Frenkel–Kontorova chain in the potential 0.6(1 − cos x) + 0.8(1 − cos 3x)

An infinite classical chain has atoms at real positions xᵢ, measured as phases of the substrate (radians in H), and H = Σ [W(xᵢ₊₁ − xᵢ) + V(xᵢ)], with W(d) = (d − a)²/2 and V(x) = 0.6(1 − cos x) + 0.8(1 − cos 3x). Bound the least energy per site, E₀, over all configurations and mean spacings, for a = 40°, 70°, 80°, 105°, 135° and 160°.

Bounds are rounded outwards (lower ones down, upper ones up). Gaps come from the printed bounds.

Give the link from x to y the energy W(y − x) + (V(x) + V(y))/2 + u(y) − u(x). For any bounded u the last two terms telescope, so the cheapest link bounds E₀ from below. The symmetry (x, y) → (−y, −x) allows an odd u, so take u = Σ bₘ sin mx, with m = 1 to n. A linear program chooses the bₘ, and interval arithmetic on a refined grid, with a bound on the curvature between its points, proves each minimum. By periodicity only |y − x − a| ≤ π matters.

For a = 40°, the trial state, from a search of periodic ones, has every x = 0°. It gives E₀ ≤ 0.24370, while states with mean steps of 51.4° and 60° lie 263% and 273% higher (such comparisons use unrounded energies, and omit rivals with periods over 7 sites, which can lie closer or slightly lower). With u = 0 a cheapest link runs from about −7° to 7°, and changes sin x by 0.24, which a chain cannot do on average. Percentages are relative to the upper bound.

n | bₘ | lower bound | gap
0 | – | 0.1605 | 34%
1 | 0.7 | 0.24369 | 0.0041%

For a = 70°, the trial state has every x = 0°. It gives E₀ ≤ 0.74632, while states with mean steps of 60° and 72° lie 16% and 20% higher. With u = 0 a cheapest link runs from about −12° to 12°, and changes sin x by 0.42. A step is skipped if the linear program's unrounded optimum gains under 0.1% on the step before.

n | bₘ | lower bound | gap
0 | – | 0.487 | 35%
1 | 0.36 | 0.618 | 17%
2 | 0.5355, 0.2229 | 0.73642 | 1.3%
3 | – | gains under 0.1% | –
5 | not listed | 0.74623 | 0.012%

For a = 80°, the trial state takes x = −11.4°, 11.4°, 118.1°, 241.9° and repeats 360° further on, a mean step of 90°. It gives E₀ ≤ 0.77029, while states with mean steps of 102.9° and 72° lie 3.6% and 4.2% higher. With u = 0 a cheapest link runs from about 6° to 109°, and changes sin x by 0.84.

n | bₘ | lower bound | gap
0 | – | 0.563 | 27%
1 | 0.224 | 0.7366 | 4.4%
2 | 0.227, 0.006 | 0.7425 | 3.6%
3 | 0.3423, 0.1295, −0.1011 | 0.76990 | 0.051%

For a = 105°, the trial state takes x = 0°, 117°, 243° and repeats 360° further on, a mean step of 120°. It gives E₀ ≤ 0.62518, while states with mean steps of 102.9° and 90° lie 15% and 26% higher. With u = 0 a cheapest link runs from about 2° to 114°, and changes sin x by 0.88.

n | bₘ | lower bound | gap
0 | – | 0.451 | 28%
1 | 0.186 | 0.6106 | 2.3%
2 | 0.1539, −0.0320 | 0.6119 | 2.1%
3 | 0.135, −0.035, −0.087 | 0.62497 | 0.034%

For a = 135°, the trial state takes x = 0°, 117°, 243° and repeats 360° further on, a mean step of 120°. It gives E₀ ≤ 0.62518, while states with mean steps of 144° and 102.9° lie 32% and 40% higher. With u = 0 a cheapest link runs from about −119° to 3°, and changes sin x by 0.93.

n | bₘ | lower bound | gap
0 | – | 0.476 | 24%
1 | 0.149 | 0.6116 | 2.2%
2 | 0.117, −0.038 | 0.6134 | 1.9%
3 | 0.1317, −0.0371, 0.0809 | 0.62514 | 0.0064%

For a = 160°, the trial state takes x = 0°, 117°, 243° and repeats 360° further on, a mean step of 120°. It gives E₀ ≤ 0.83460, while states with mean steps of 144° and 154.3° lie 2.3% and 3.4% higher. With u = 0 a cheapest link runs from about −124° to 7°, and changes sin x by 0.95.

n | bₘ | lower bound | gap
0 | – | 0.633 | 24%
1 | 0.12 | 0.7457 | 11%
2 | 0.0855, −0.0498 | 0.7485 | 10%
3 | 0.087, −0.073, 0.137 | 0.8189 | 1.9%
5 | not listed | 0.83111 | 0.42%
8 | not listed | 0.83445 | 0.018%

The lower bounds took 5 s.